Density-matrix bounds for borylacetylene (H₂BCCH) as the C1–C2 bond stretches, (6e, 7o)

The model geometry is planar C2v, with these bond lengths in Å: C1–C2 1.22; B–C2 1.51; C1–H1 1.07; B–H2, B–H3 1.20. Angles: C2–C1–H1 180°, C1–C2–B 180°, H2–B–C2 120°. From there C1–C2 is set to r = 1, 1.22, 1.5, 1.8, 2.1, 2.4 and 3 Å, the pieces moving rigidly. At each point H is the Coulomb Hamiltonian of 6 electrons in the 7 natural orbitals of a ¹A₁ CASSCF/cc-pVDZ solution, with 7 inner orbitals (6 a₁, 1 b₂) kept full. This finite model is defined by its integrals in double precision, and its lower bounds say nothing about the continuum.

Orbitals at 1.22 Å (C2v labels; main atomic weights; outer means beyond the valence shells):
1 (a₁): σ(C1–C2); C2 2p 33%, C1 2p 29%, C1 2s 20%
2 (b₂): in-plane π(C1–C2); C1 2p 53%, C2 2p 46%
3 (b₁): π(C1–C2); C2 2p 51%, C1 2p 44%
4 (b₁): π*(C1–C2); C1 2p 55%, C2 2p 40%
5 (b₂): in-plane π*(C1–C2); C2 2p 51%, C1 2p 47%
6 (a₁): σ*(C1–C2); C1 2s 37%, C2 2s 32%
7 (b₁): partly outer

E(r) is H's lowest singlet eigenvalue, in millihartree (mEh) from −102.093 hartree. The correlation energy will mean its depth below the restricted Hartree–Fock solution of H that is reached from Φ, the closed-shell determinant of these orbitals with most weight in that state. How do the lower bounds hold up along this path, and do MP2 or coupled cluster fall below them?

Energy bounds are rounded outwards (lower ones down, upper ones up), and MP2, CCSD and CCSD(T) energies towards E. The bounds' gaps, and the percentages that follow, come from the printed numbers.

⟨H⟩ is linear in the one- and two-electron density matrices (the moments), so its minimum under conditions that every state obeys is a lower bound, here certified in interval arithmetic. The minimizing moments are called the optimum. With annihilators a, occupations n = a†a and their total N, ⟨B†B⟩ ≥ 0 for any linear combination B of monomials aa (D), a†a† (Q) or a†a (G). For aaa (T1) or a†aa (T2), the three-electron terms cancel in ⟨B†B + BB†⟩ ≥ 0. The moments are spin-invariant, and obey the sum rules ⟨X(N − 6)⟩ = ⟨XS_z⟩ = 0 for X = 1 or a†a.

Full CI gives the trial state Ψ (¹A₁), which is numerically exact, so the gaps below are the lower bounds' own slack.
r | natural occupations | weight of Φ | correlation energy | E ≤
1 Å | 1.99 1.97 1.96 0.03 0.03 0.01 0.00 | 0.96 | 79.2 | 50.107
1.22 Å | 1.98 1.94 1.93 0.06 0.06 0.02 0.00 | 0.93 | 107 | −107.056
1.5 Å | 1.96 1.88 1.87 0.13 0.12 0.04 0.01 | 0.86 | 147 | −33.194
1.8 Å | 1.91 1.72 1.71 0.29 0.27 0.09 0.00 | 0.71 | 178 | 95.80
2.1 Å | 1.78 1.45 1.43 0.57 0.54 0.23 0.00 | 0.45 | 205 | 185.79
2.4 Å | 1.57 1.23 1.21 0.79 0.77 0.43 0.00 | 0.24 | 248 | 229.442
3 Å | 1.23 1.07 1.06 0.94 0.93 0.77 0.00 | 0.11 | 344 | 252.891

Lower bounds, with each gap as a share of the correlation energy:
r | DQ | DQG | DQG+T1 | DQG+T1+T2
1 Å | −243 (370%) | 45.63 (5.7%) | 47.87 (2.8%) | 49.834 (0.34%)
1.22 Å | −556 (420%) | −113.79 (6.3%) | −110.79 (3.5%) | −107.715 (0.62%)
1.5 Å | −749 (487%) | −44.84 (7.9%) | −39.96 (4.6%) | −34.778 (1.1%)
1.8 Å | −964 (595%) | 79.87 (8.9%) | 86.51 (5.2%) | 92.96 (1.6%)
2.1 Å | −1157 (655%) | 170.36 (7.5%) | 177.19 (4.2%) | 183.19 (1.3%)
2.4 Å | −1310 (621%) | 218.22 (4.5%) | 223.99 (2.2%) | 228.107 (0.54%)
3 Å | −1545 (523%) | 249.84 (0.89%) | 252.041 (0.25%) | 252.662 (0.067%)
mean seconds | 0.03 | 0.05 | 0.1 | 0.5

Next is the DQG optimum, uncertified. An eigenvalue is the least value of a condition's mean square over B with coefficients of norm 1 (– if above −10⁻⁵).
r | DQG gap | largest difference from Ψ's occupations | T1 eigenvalue | T2 eigenvalue | gap closed by T1
1 Å | 4.477 | 0.0050 | −0.0036 | −0.0058 | 50%
1.22 Å | 6.734 | 0.0088 | −0.0056 | −0.0090 | 45%
1.5 Å | 11.646 | 0.021 | −0.012 | −0.017 | 42%
1.8 Å | 15.93 | 0.012 | −0.024 | −0.035 | 42%
2.1 Å | 15.43 | 0.038 | −0.034 | −0.045 | 44%
2.4 Å | 11.222 | 0.084 | −0.059 | −0.083 | 51%
3 Å | 3.051 | 0.078 | −0.085 | −0.16 | 72%

At 1.22 Å, Ψ has the leading weights |2220000⟩ 0.930, |2111100⟩ 0.019, |2202000⟩ 0.016 (digits are occupations of that point's natural orbitals, in order). The DQG optimum violates T1, for example on orbitals 2 [in-plane π(C1–C2)], 3 [π(C1–C2)], 4 [π*(C1–C2)] and 5 [in-plane π*(C1–C2)]. Take B₁ = a₅↑a₄↑a₃↓ and B₂ = a₅↓a₅↑a₂↑ (braces are anticommutators).
rounded mean of | Ψ | DQG
{B₁†, B₁} = n₃↓n₄↑n₅↑ + (1−n₃↓)(1−n₄↑)(1−n₅↑) = 1 − n₃↓ − n₄↑ − n₅↑ + n₃↓n₄↑ + n₃↓n₅↑ + n₄↑n₅↑ | 0.0093 | 0.0057
{B₂†, B₂} = n₂↑n₅↑n₅↓ + (1−n₂↑)(1−n₅↑)(1−n₅↓) | 0.0009 | 0.0008
{B₁†, B₂} = −[n₅↑ + (1−n₅↑)]a†₃↓a†₄↑a₅↓a₂↑ = −a†₃↓a†₄↑a₅↓a₂↑ | 0.0015 | 0.0045
In the last column the cross term's size exceeds the Cauchy–Schwarz limit √(0.0057×0.0008) = 0.0021. For B = B₁ − B₂, ⟨B†B + BB†⟩ = 0.0057 + 0.0008 − 2×0.0045 = −0.0025, against 0.0072 in Ψ. Alone, this 2×2 block gives E ≥ −113.74, closing 0.7% of the gap.

That optimum also violates T2, for example on orbitals 2 [in-plane π(C1–C2)], 3 [π(C1–C2)] and 4 [π*(C1–C2)]. For B = a†₂↓a₄↑a₃↑, {B†, B} = (1−n₂↓)n₃↑n₄↑ + n₂↓(1−n₃↑)(1−n₄↑) = n₂↓ − n₂↓n₃↑ − n₂↓n₄↑ + n₃↑n₄↑ has the mean 0.0031 in Ψ, but −0.0013 in that optimum. Alone, this inequality gains next to nothing.

At 1.8 Å, where the DQG gap is largest in mEh, Ψ has the leading weights |2220000⟩ 0.710, |2202000⟩ 0.070, |2020200⟩ 0.064. The DQG optimum violates T2, for example on orbitals 1 [σ(C1–C2)], 5 [in-plane π*(C1–C2)] and 6 [σ*(C1–C2)]. Take B₁ = a†₆↓a₅↑a₁↑ and B₂ = a†₅↓a₆↑a₁↑.
rounded mean of | Ψ | DQG
{B₁†, B₁} = n₁↑n₅↑(1−n₆↓) + (1−n₁↑)(1−n₅↑)n₆↓ = n₆↓ + n₁↑n₅↑ − n₁↑n₆↓ − n₅↑n₆↓ | 0.131 | 0.131
{B₂†, B₂} = n₁↑(1−n₅↓)n₆↑ + (1−n₁↑)n₅↓(1−n₆↑) | 0.008 | −0.002
{B₁†, B₂} = −[n₁↑ + (1−n₁↑)]a†₅↑a†₅↓a₆↓a₆↑ = −a†₅↑a†₅↓a₆↓a₆↑ | −0.013 | −0.031
The last column's −0.002 for B₂ is already impossible, and the cross term makes it worse. For B = B₁ + 3B₂, ⟨B†B + BB†⟩ = 0.131 − 9×0.002 − 6×0.031 = −0.073, against 0.125 in Ψ. Alone, this 2×2 block gives E ≥ 80.30, closing 2.7% of the gap.

That optimum also violates T1, for example on orbitals 2 [in-plane π(C1–C2)], 3 [π(C1–C2, B–C2)], 4 [π*(C1–C2)] and 5 [in-plane π*(C1–C2)]. Take B₁ = a₅↑a₄↑a₃↓ and B₂ = a₅↓a₅↑a₂↑.
rounded mean of | Ψ | DQG
{B₁†, B₁} = n₃↓n₄↑n₅↑ + (1−n₃↓)(1−n₄↑)(1−n₅↑) = 1 − n₃↓ − n₄↑ − n₅↑ + n₃↓n₄↑ + n₃↓n₅↑ + n₄↑n₅↑ | 0.010 | 0.004
{B₂†, B₂} = n₂↑n₅↑n₅↓ + (1−n₂↑)(1−n₅↑)(1−n₅↓) | 0.003 | 0.002
{B₁†, B₂} = −[n₅↑ + (1−n₅↑)]a†₃↓a†₄↑a₅↓a₂↑ = −a†₃↓a†₄↑a₅↓a₂↑ | 0.000 | 0.013
In the last column the cross term's size exceeds the Cauchy–Schwarz limit √(0.004×0.002) = 0.003. For B = B₁ − B₂, ⟨B†B + BB†⟩ = 0.004 + 0.002 − 2×0.013 = −0.020, against 0.013 in Ψ. Alone, this 2×2 block gives E ≥ 80.18, closing 1.9% of the gap.

At 3 Å, Ψ has the leading weights |2111100⟩ 0.113, |2220000⟩ 0.105, |2202000⟩ 0.087. The DQG optimum violates T2, for example on orbitals 1 [σ(C1–C2)], 2 [in-plane π(C1–C2)] and 6 [σ*(C1–C2)]. Take B₁ = a†₆↑a₂↑a₁↑ and B₂ = a†₂↓a₆↓a₁↑.
rounded mean of | Ψ | DQG
{B₁†, B₁} = n₁↑n₂↑(1−n₆↑) + (1−n₁↑)(1−n₂↑)n₆↑ = n₆↑ + n₁↑n₂↑ − n₁↑n₆↑ − n₂↑n₆↑ | 0.408 | 0.336
{B₂†, B₂} = n₁↑(1−n₂↓)n₆↓ + (1−n₁↑)n₂↓(1−n₆↓) | 0.050 | −0.008
{B₁†, B₂} = [n₁↑ + (1−n₁↑)]a†₂↑a†₂↓a₆↓a₆↑ = a†₂↑a†₂↓a₆↓a₆↑ | −0.007 | −0.120
The last column's −0.008 for B₂ is already impossible, and the cross term makes it worse. For B = B₁ + 2B₂, ⟨B†B + BB†⟩ = 0.336 − 4×0.008 − 4×0.120 = −0.176, against 0.580 in Ψ. Alone, this 2×2 block, the better of two tried, gives E ≥ 250.00, closing 5.2% of the gap.

MP2, CCSD (iterated from the CISD amplitudes) and CCSD(T) are floating-point values for the same H, on the restricted Hartree–Fock solution that Φ relaxes to. A value below a lower bound is marked with the first rung that shows it. Unmarked values lie above E.
r | HOMO–LUMO gap (hartree) | MP2 | CCSD | CCSD(T)
1 Å | 0.91 | 60.1 | 50.55 | 50.48
1.22 Å | 0.68 | −96.9 | −105.71 | −105.96
1.5 Å | 0.49 | −13.1 | −28.7 | −31.20
1.8 Å | 0.44 | 188.0 | 107.1 | 86.3 < DQG+T1
2.1 Å | 0.41 | 328.8 | 213.5 | 149.8 < DQG
2.4 Å | 0.31 | 416.4 | 288.2 | 190.3 < DQG
3 Å | 0.21 | 503.2 | 420.8 | 420.0
CCSD(T) is below this H's exact energy at 1.8 Å, 2.1 Å and 2.4 Å, at 2.4 Å by at least 228.107 − 190.3 = 37.807 mEh (15% of the correlation energy).

One point's lower bound and another's upper bound enclose E(3 Å) − E(1.22 Å), which the trial energies put at 359.947.
conditions | at least | at most | width over that
DQG | 249.84 − (−107.056) = 356.896 | 252.891 − (−113.79) = 366.681 | 2.7%
DQG+T1 | 252.041 − (−107.056) = 359.097 | 252.891 − (−110.79) = 363.681 | 1.3%
DQG+T1+T2 | 252.662 − (−107.056) = 359.718 | 252.891 − (−107.715) = 360.606 | 0.25%
DQG proves that 1.22 Å is the lowest of these points in this orbital space, whereas DQ cannot rule out 1 Å, 1.5 Å, 1.8 Å, 2.1 Å, 2.4 Å or 3 Å.